H in a trap and in an electric field of 1.5: finding a lower bound with a short, complete proof

An electron moves at distance r from a nucleus of charge 1 fixed at the origin. A harmonic trap of frequency 1.5 is centred on the origin. An electric field of 1.5 is parallel to z. E is the ground-state energy. In atomic units
  H = −∇²/2 + V, with V = −1/r + 3z/2 + 9r²/8.
A large variational calculation gives a computed E, which guides the searches but is not used in the proofs. The task is to prove a lower bound without a basis set, and to find an upper bound.

The configurations are |z| ≤ r. The lowest state is unique and has no nodes, so it is a function of r and z. With Δ = ∇²,
  |∇r|² = 1, |∇z|² = 1, ∇r·∇z = z/r, Δr = 2/r, Δz = 0.

The local energy of φ = exp(−S) is
  W = Hφ/φ = V + ΔS/2 − |∇S|²/2.
For any state ψ of this form, integration by parts gives ⟨ψ|H − W|ψ⟩ = ∫|∇ψ − ψ∇φ/φ|²/2 ≥ 0, so E ≥ inf W (Barta's inequality). Here S must be finite inside the region. It may have cusps, but no kink across a surface, which would add a delta function to W. To be checked by hand, the proof must be short, so allow at most 20 terms in the numerator of W minus a constant, as one fraction in r and z. Limits are for ε → 0⁺. Proved bounds are rounded outwards.

A beam search adds simple terms to S one at a time, within that limit, with constants sized from the variational calculation. At each step it keeps up to three forms of S, judged by their gap to the computed E and the length of the numerator, and in all it tries about 110. The steps below retrace the winning form, and show in hindsight that all but the last fall short of the final bound. Each new term is compared with others that are picked afterwards, from those that do clearly worse, or from the best few of those that are too long for the search.

Start with S = αr + βz, for which
  W = (α − 1)/r − α²/2 − β²/2 − αβz/r + 3z/2 + 9r²/8.
A search over simple configurations finds a few that bound inf W from above.
  At r = 0.5, z = 0.5 (along +z), W is W₁ = −α²/2 − αβ − β²/2 + 2α − 31/32.
  At r = 1, z = −1 (along −z), W is W₂ = −α²/2 + αβ − β²/2 + α − 11/8.
So inf W ≤ W₁/3 + 2W₂/3 = −α²/2 + αβ/3 − β²/2 + 4α/3 − 119/96 = −23/96 − (3α − β − 4)²/18 − (2β − 1)²/9. Whatever the coefficients, that is at most −0.23.

Some candidates for a term γf, with all the coefficients optimized (computed):
  f | terms in the numerator | best γ | inf W
  r² − z² | 8 | 0.20 | −0.09
  z³/r | 11 | 0.041 | −0.23
  z²/(1 + r²) | 32 | −0.091 | −0.14
Another candidate within the limit, r², does better at this step. But the winning form has f = r² − z², for which Δf = 4, so that S = αr + βz + γ(r² − z²) and
  W = (α − 1)/r + 2γ + 3z/2 + 9r²/8 − (α + 2γr)²/2 − (β − 2γz)²/2 − z(α + 2γr)(β − 2γz)/r.
A search over simple configurations finds one that bounds inf W from above.
  At r = 0.75, z = −0.25 (at 109° to +z), W is W₁ = −α²/2 + αβ/3 − 4αγ/3 − β²/2 − γ² + 4α/3 + 2γ − 413/384.
So inf W ≤ W₁ = −29/384 − (3α − β + 4γ − 4)²/18 − (2β + γ − 1)²/9. Whatever the coefficients, that is at most −0.07.

Some candidates for a term δf, with all the coefficients optimized (computed):
  f | terms in the numerator | best δ | inf W
  ln(2 + r²) | 20 | 0.98 | 0.06
  z³/r² | 16 | −0.064 | −0.02
  z²/(2 + r)² | 34 | 2.3 | 0.07
  z²/r | 13 | 0.084 | −0.03
  ln(1 + r² − z²) | 32 | −0.31 | 0.03
  z² | 8 | 0.41 | 0.22
The winning form has f = z², for which Δf = 2, so that S = αr + βz + γ(r² − z²) + δz² and
  W = (α − 1)/r + 2γ + δ + 3z/2 + 9r²/8 − (α + 2γr)²/2 − (β − 2γz + 2δz)²/2 − z(α + 2γr)(β − 2γz + 2δz)/r.
A search over simple configurations finds a few that bound inf W from above.
  At r = 1.25, z = −0.75 (at 127° to +z), W is W₁ = −α²/2 + 3αβ/5 − 8αγ/5 − 9αδ/10 − β²/2 + 3βδ/2 − 2γ² − 9δ²/8 + 4α/5 + 2γ + δ − 107/640.
  At r = 0.25, z = 0.25 (along +z), W is W₂ = −α²/2 − αβ − αδ/2 − β²/2 − βδ/2 − δ²/8 + 4α + 2γ + δ − 455/128.
  At r = 1, z = −1 (along −z), W is W₃ = −α²/2 + αβ − 2αδ − β²/2 + 2βδ − 2δ² + α + 2γ + δ − 11/8.
So inf W ≤ 9W₁/16 + 19W₂/80 + W₃/5 = −α²/2 + 3αβ/10 − 9αγ/10 − 41αδ/40 − β²/2 + 9βδ/8 − 9γ²/8 − 17δ²/16 + 8α/5 + 2γ + δ − 1553/1280, which is concave. Whatever the coefficients, that is at most 0.258.

Some candidates for a term ηf, with all the coefficients optimized (computed):
  f | terms in the numerator | best η | inf W
  z³/r² | 16 | −0.016 | 0.253
  z³/(0.5 + r)³ | 51 | −0.089 | 0.247
  ln(1 + r) | 14 | 1.5 | 0.253
  rz | 10 | 0.12 | 0.292
  ln(2 + r²) | 20 | −0.68 | 0.276
The winning form has f = rz, for which Δf = 4z/r, so that S = αr + βz + γ(r² − z²) + δz² + ηrz.
The optimum has α ≈ 1.00, β ≈ 0.628, γ ≈ 0.517, δ ≈ 0.486 and η ≈ 0.119. To leave room to round the coefficients, aim for E ≥ 0.28. No short proof of that is found, so settle for E ≥ 0.26. The best bound proved along the way is E ≥ 0.28, with S = r + 37z/60 + 31(r² − z²)/60 + 29z²/60 + 2rz/15, but its proof is not short enough to check by hand.

Round the coefficients to fractions one at a time, optimizing the rest again. Repeat with larger denominators, and keep the shortest proof found. With S = r + 5z/8 + (r² − z²)/2 + 11z²/24 + rz/8,
  ∂S/∂r = 1 + r + z/8
  ∂S/∂z = 5/8 + r/8 − z/12
  ΔS = 2/r + 35/12 + z/(2r)
Multiply W − 0.26 by D = 28800r, which is positive, one part at a time:
  D(V − 0.26) = −28800 − 7488r + 43200rz + 32400r³
  DΔS/2 = 28800 + 42000r + 7200z
  D|∇S|²/2 = 225r(8 + 8r + z)² + 150z(15 + 3r − 2z)(8 + 8r + z) + 25r(15 + 3r − 2z)²
    = 20025r + 18000z + 31050r² + 23700rz − 150z² + 14625r³ + 6900r²z − 1625rz² − 300z³
  N = D(W − 0.26) = 14487r − 10800z − 31050r² + 19500rz + 150z² + 17775r³ − 6900r²z + 1625rz² + 300z³
W is lowest near r = 0.95, z = −0.51, so try simple squares, including some that are small there, along with factors that can't be negative in any configuration, and choose among them by linear programming:
  N = 10800(1 − r)²(r − z) + 409r(3 − 4r − z)² + 2(177r + 14r² + 50z²)(r + z) + 200(r + z)³ + 6r + 12r² + 150z² + 203r³ + 516rz²
In the final forms, every term is a product of squares and of factors that are nonnegative in the allowed ranges, so W ≥ 0.26 everywhere, and E ≥ 0.26.

For an upper bound, try ψ = P exp(−S), with S = αr and P a polynomial. With the parameters optimized (computed), a constant polynomial gives 0.838. Add up to three more terms, one at a time, for as long as each closes at least 5% of the gap to the computed E and leaves the working short.
For the first of them, eight candidates are tried. The best, and a few of those that do clearly worse, would give:
  z: 0.599
  r²z: 0.785
  rz²: 0.811
Keep z.
The other seven are tried for the next term, and are listed in the same way:
  r²: 0.577
  rz²: 0.598
  r: 0.527
Keep r.
The other six are tried for the next term, and are listed in the same way:
  r³: 0.483
  z²: 0.525
  rz: 0.474
Keep rz.

Take S = 8r/3 and P = 2 − z + 5r − 3rz. By the variational principle E ≤ ⟨WP² + |∇P|²/2⟩/⟨P²⟩, where ⟨X⟩ is the mean of X with weight exp(−2S). Here
  W = V + ΔS/2 − |∇S|²/2 = 5/(3r) − 32/9 + 3z/2 + 9r²/8
  P² = 4 + 20r − 4z + 25r² − 22rz + z² − 30r²z + 6rz² + 9r²z²
  |∇P|²/2 = 13 − 5z/r + 3r + 3z²/r − 30z + 9r²/2 + 27z²/2
Averaged over directions, z → 0, z² → r²/3 and z³ → 0. The radial integral has the weight r², with r from 0 to ∞. Every integrand is then a polynomial times an exponential, and ∫rⁿ exp(−kr) = n!/kⁿ⁺¹.
With the exact means, ⟨P²⟩ ≈ 28.06 and ⟨WP² + |∇P|²/2⟩ ≈ 13.39, which proves E ≤ 0.478.

Together, 0.26 ≤ E ≤ 0.478, a window of 0.218.